Density-matrix bounds for thiirane (C₂H₄S) as the C1–C2 bond stretches, (6e, 6o)

The model geometry is C2v, with these bond lengths in Å: C1–C2 1.48; each C–S 1.81; C1–H1, C1–H2, C2–H3, C2–H4 1.09. Angle: H1–C1–C2 118°. Dihedral: S–C1–C2–H3 −107°. From there C1–C2 is set to r = 1.4, 1.48, 1.6, 1.8, 1.9, 2.1 and 2.3 Å, with the other exactly given coordinates fixed. At each point H is the Coulomb Hamiltonian of 6 electrons in the 6 natural orbitals of a ¹A₁ CASSCF/def2-SVP solution, with 13 inner orbitals (6 a₁, 1 a₂, 3 b₁, 3 b₂) kept full. This finite model is defined by its integrals in double precision, and its lower bounds say nothing about the continuum.

Orbitals at 1.48 Å (C2v labels; main atomic weights):
1 (a₁): σ(C1–C2); C 2p 70%, C 2s 17%
2 (b₂): σ(C–S); S 3p 60%, C 2p 34%
3 (a₁): σ(C–S); C 2p 58%, S 3p 40%
4 (b₂): σ*(C–S); C 2p 57%, S 3p 38%
5 (a₁): σ*(C–S); S 3p 45%, C 2p 30%
6 (b₂): σ*(C1–C2); C 2p 62%, C 2s 34%

E(r) is H's lowest singlet eigenvalue, in millihartree (mEh) from −475.378 hartree. The correlation energy will mean its depth below the restricted Hartree–Fock solution of H that is reached from Φ, the closed-shell determinant of these orbitals with most weight in that state. How do the lower bounds hold up along this path, and do MP2 or coupled cluster fall below them?

Energy bounds are rounded outwards (lower ones down, upper ones up), and MP2, CCSD and CCSD(T) energies towards E. The bounds' gaps, and the percentages that follow, come from the printed numbers.

⟨H⟩ is linear in the one- and two-electron density matrices (the moments), so its minimum under conditions that every state obeys is a lower bound, here certified in interval arithmetic. The minimizing moments are called the optimum. With annihilators a, occupations n = a†a and their total N, ⟨B†B⟩ ≥ 0 for any linear combination B of monomials aa (D), a†a† (Q) or a†a (G). For aaa (T1) or a†aa (T2), the three-electron terms cancel in ⟨B†B + BB†⟩ ≥ 0. The moments are spin-invariant, and obey the sum rules ⟨X(N − 6)⟩ = ⟨XS_z⟩ = 0 for X = 1 or a†a.

Full CI gives the trial state Ψ (¹A₁), which is numerically exact, so the gaps below are the lower bounds' own slack.
r | natural occupations | weight of Φ | correlation energy | E ≤
1.4 Å | 1.98 1.96 1.96 0.05 0.03 0.02 | 0.96 | 62.4 | −58.738
1.48 Å | 1.98 1.96 1.96 0.05 0.03 0.02 | 0.95 | 65.4 | −65.500
1.6 Å | 1.98 1.96 1.96 0.05 0.03 0.03 | 0.95 | 70.1 | −62.036
1.8 Å | 1.97 1.96 1.94 0.06 0.04 0.03 | 0.94 | 78.6 | −39.477
1.9 Å | 1.97 1.96 1.92 0.08 0.04 0.03 | 0.93 | 83.3 | −25.765
2.1 Å | 1.97 1.96 1.87 0.13 0.04 0.03 | 0.90 | 94.1 | 0.200
2.3 Å | 1.97 1.97 1.78 0.22 0.04 0.03 | 0.86 | 108 | 20.702

Lower bounds, with each gap as a share of the correlation energy:
r | DQ | DQG | DQG+T1 | DQG+T1+T2
1.4 Å | −232.7 (279%) | −64.00 (8.4%) | −60.013 (2.0%) | −58.929 (0.31%)
1.48 Å | −253.3 (287%) | −70.71 (8.0%) | −66.807 (2.0%) | −65.718 (0.33%)
1.6 Å | −268 (294%) | −67.36 (7.6%) | −63.459 (2.0%) | −62.305 (0.38%)
1.8 Å | −266 (288%) | −45.35 (7.5%) | −41.272 (2.3%) | −39.849 (0.47%)
1.9 Å | −262 (284%) | −32.01 (7.5%) | −27.82 (2.5%) | −26.183 (0.50%)
2.1 Å | −258 (274%) | −6.88 (7.5%) | −2.41 (2.8%) | −0.265 (0.49%)
2.3 Å | −257 (257%) | 12.86 (7.3%) | 17.66 (2.8%) | 20.266 (0.40%)
mean seconds | 0.07 | 0.1 | 0.2 | 0.9

Next is the DQG optimum, uncertified. An eigenvalue is the least value of a condition's mean square over B with coefficients of norm 1 (– if above −10⁻⁵).
r | DQG gap | largest difference from Ψ's occupations | T1 eigenvalue | T2 eigenvalue | gap closed by T1
1.4 Å | 5.262 | 0.0052 | −0.0052 | −0.0071 | 76%
1.48 Å | 5.21 | 0.0053 | −0.0051 | −0.0074 | 75%
1.6 Å | 5.324 | 0.0052 | −0.0051 | −0.0082 | 73%
1.8 Å | 5.873 | 0.0077 | −0.0063 | −0.010 | 69%
1.9 Å | 6.245 | 0.0084 | −0.0068 | −0.011 | 67%
2.1 Å | 7.08 | 0.010 | −0.0078 | −0.012 | 63%
2.3 Å | 7.842 | 0.0073 | −0.0085 | −0.014 | 61%

At 1.48 Å, Ψ has the leading weights |222000⟩ 0.953, |211110⟩ 0.013, |202200⟩ 0.0088 (digits are occupations of that point's natural orbitals, in order). The DQG optimum violates T1, for example on orbitals 1 [σ(C1–C2)], 2 [σ(C–S)], 4, 5 [σ*(C–S)] and 6 [σ*(C1–C2)]. Take B₁ = a₆↑a₄↑a₁↓, B₂ = a₅↑a₄↑a₂↓ and B₃ = a₅↓a₄↑a₂↑ (braces are anticommutators).
rounded mean of | Ψ | DQG
{B₁†, B₁} = n₁↓n₄↑n₆↑ + (1−n₁↓)(1−n₄↑)(1−n₆↑) = 1 − n₁↓ − n₄↑ − n₆↑ + n₁↓n₄↑ + n₁↓n₆↑ + n₄↑n₆↑ | 0.0028 | 0.0018
{B₂†, B₂} = n₂↓n₄↑n₅↑ + (1−n₂↓)(1−n₄↑)(1−n₅↑) | 0.0028 | 0.0018
{B₃†, B₃} = n₂↑n₄↑n₅↓ + (1−n₂↑)(1−n₄↑)(1−n₅↓) | 0.0042 | 0.0014
{B₁†, B₂} = [n₄↑ + (1−n₄↑)]a†₁↓a†₆↑a₅↑a₂↓ = a†₁↓a†₆↑a₅↑a₂↓ | −0.0004 | −0.0024
{B₁†, B₃} = [n₄↑ + (1−n₄↑)]a†₁↓a†₆↑a₅↓a₂↑ = a†₁↓a†₆↑a₅↓a₂↑ | −0.0002 | 0.0021
{B₂†, B₃} = [n₄↑ + (1−n₄↑)]a†₂↓a†₅↑a₅↓a₂↑ = a†₂↓a†₅↑a₅↓a₂↑ | 0.0015 | 0.0017
For B = B₁ + B₂ − B₃, the last column gives ⟨B†B + BB†⟩ = 0.0018 + 0.0018 + 0.0014 − 2×0.0024 − 2×0.0021 − 2×0.0017 = −0.0074, against 0.0064 in Ψ. Alone, this 3×3 block gives E ≥ −70.67, closing 0.8% of the gap.

That optimum also violates T2, for example on orbitals 1 [σ(C1–C2)], 2 [σ(C–S)], 5 [σ*(C–S)] and 6 [σ*(C1–C2)]. Take B₁ = a†₁↓a₅↑a₁↑ and B₂ = a†₂↓a₆↑a₁↑.
rounded mean of | Ψ | DQG
{B₁†, B₁} = n₁↑(1−n₁↓)n₅↑ + (1−n₁↑)n₁↓(1−n₅↑) = n₁↓ − n₁↑n₁↓ + n₁↑n₅↑ − n₁↓n₅↑ | 0.0046 | 0.0031
{B₂†, B₂} = n₁↑(1−n₂↓)n₆↑ + (1−n₁↑)n₂↓(1−n₆↑) | 0.0013 | −0.0003
{B₁†, B₂} = −[n₁↑ + (1−n₁↑)]a†₂↓a†₅↑a₆↑a₁↓ = −a†₂↓a†₅↑a₆↑a₁↓ | 0.0004 | 0.0024
The last column's −0.0003 for B₂ is already impossible, and the cross term makes it worse. For B = B₁ − B₂, ⟨B†B + BB†⟩ = 0.0031 − 0.0003 − 2×0.0024 = −0.0020, against 0.0051 in Ψ. Alone, this 2×2 block gives E ≥ −70.67, closing 0.8% of the gap.

At 2.3 Å, where the DQG gap is largest in mEh, Ψ has the leading weights |222000⟩ 0.863, |220200⟩ 0.098, |112011⟩ 0.0088. The DQG optimum violates T1, for example on orbitals 1 [σ(C–C, C–S)], 2 [σ(C–S)], 5 [σ*(C–C, C–S)] and 6 [σ*(C–S)]. Take B₁ = a₆↑a₂↓a₂↑ and B₂ = a₅↑a₂↓a₁↑.
rounded mean of | Ψ | DQG
{B₁†, B₁} = n₂↑n₂↓n₆↑ + (1−n₂↑)(1−n₂↓)(1−n₆↑) = 1 − n₂↑ − n₂↓ − n₆↑ + n₂↑n₂↓ + n₂↑n₆↑ + n₂↓n₆↑ | 0.0103 | 0.0154
{B₂†, B₂} = n₁↑n₂↓n₅↑ + (1−n₁↑)(1−n₂↓)(1−n₅↑) | 0.0070 | 0.0006
{B₁†, B₂} = [n₂↓ + (1−n₂↓)]a†₂↑a†₆↑a₅↑a₁↑ = a†₂↑a†₆↑a₅↑a₁↑ | −0.0078 | −0.0080
In the last column the cross term's size exceeds the Cauchy–Schwarz limit √(0.0154×0.0006) = 0.0030. For B = B₁ + 2B₂, ⟨B†B + BB†⟩ = 0.0154 + 4×0.0006 − 4×0.0080 = −0.0142, against 0.0071 in Ψ. Alone, this 2×2 block gives E ≥ 13.25, closing 5.0% of the gap.

That optimum also violates T2, for example on orbitals 1 [σ(C–C, C–S)], 2 [σ(C–S)], 5 [σ*(C–C, C–S)] and 6 [σ*(C–S)]. Take B₁ = a†₁↓a₆↑a₂↑ and B₂ = a†₁↓a₅↑a₁↑.
rounded mean of | Ψ | DQG
{B₁†, B₁} = (1−n₁↓)n₂↑n₆↑ + n₁↓(1−n₂↑)(1−n₆↑) = n₁↓ − n₁↓n₂↑ − n₁↓n₆↑ + n₂↑n₆↑ | 0.0108 | 0.0149
{B₂†, B₂} = n₁↑(1−n₁↓)n₅↑ + (1−n₁↑)n₁↓(1−n₅↑) | 0.0075 | 0.0012
{B₁†, B₂} = [(1−n₁↓) + n₁↓]a†₂↑a†₆↑a₅↑a₁↑ = a†₂↑a†₆↑a₅↑a₁↑ | −0.0078 | −0.0080
In the last column the cross term's size exceeds the Cauchy–Schwarz limit √(0.0149×0.0012) = 0.0042. For B = B₁ + 2B₂, ⟨B†B + BB†⟩ = 0.0149 + 4×0.0012 − 4×0.0080 = −0.0123, against 0.0096 in Ψ. Alone, this 2×2 block gives E ≥ 13.10, closing 3.1% of the gap.

MP2, CCSD (iterated from the CISD amplitudes) and CCSD(T) are floating-point values for the same H, on the restricted Hartree–Fock solution that Φ relaxes to.
r | HOMO–LUMO gap (hartree) | MP2 | CCSD | CCSD(T)
1.4 Å | 0.72 | −42.5 | −58.39 | −58.582
1.48 Å | 0.73 | −48.1 | −65.15 | −65.345
1.6 Å | 0.72 | −42.9 | −61.67 | −61.867
1.8 Å | 0.68 | −17.7 | −39.00 | −39.24
1.9 Å | 0.64 | −2.6 | −25.20 | −25.47
2.1 Å | 0.52 | 26.9 | 1.04 | 0.66
2.3 Å | 0.42 | 52.4 | 21.93 | 21.35
All the values shown lie above the upper bounds, and so above E.

One point's lower bound and another's upper bound enclose E(2.3 Å) − E(1.48 Å), which the trial energies put at 86.202.
conditions | at least | at most | width over that
DQG | 12.86 − (−65.500) = 78.36 | 20.702 − (−70.71) = 91.412 | 15%
DQG+T1 | 17.66 − (−65.500) = 83.16 | 20.702 − (−66.807) = 87.509 | 5.0%
DQG+T1+T2 | 20.266 − (−65.500) = 85.766 | 20.702 − (−65.718) = 86.42 | 0.76%
DQG+T1 proves that 1.48 Å is the lowest of these points in this orbital space, whereas DQG cannot rule out 1.6 Å.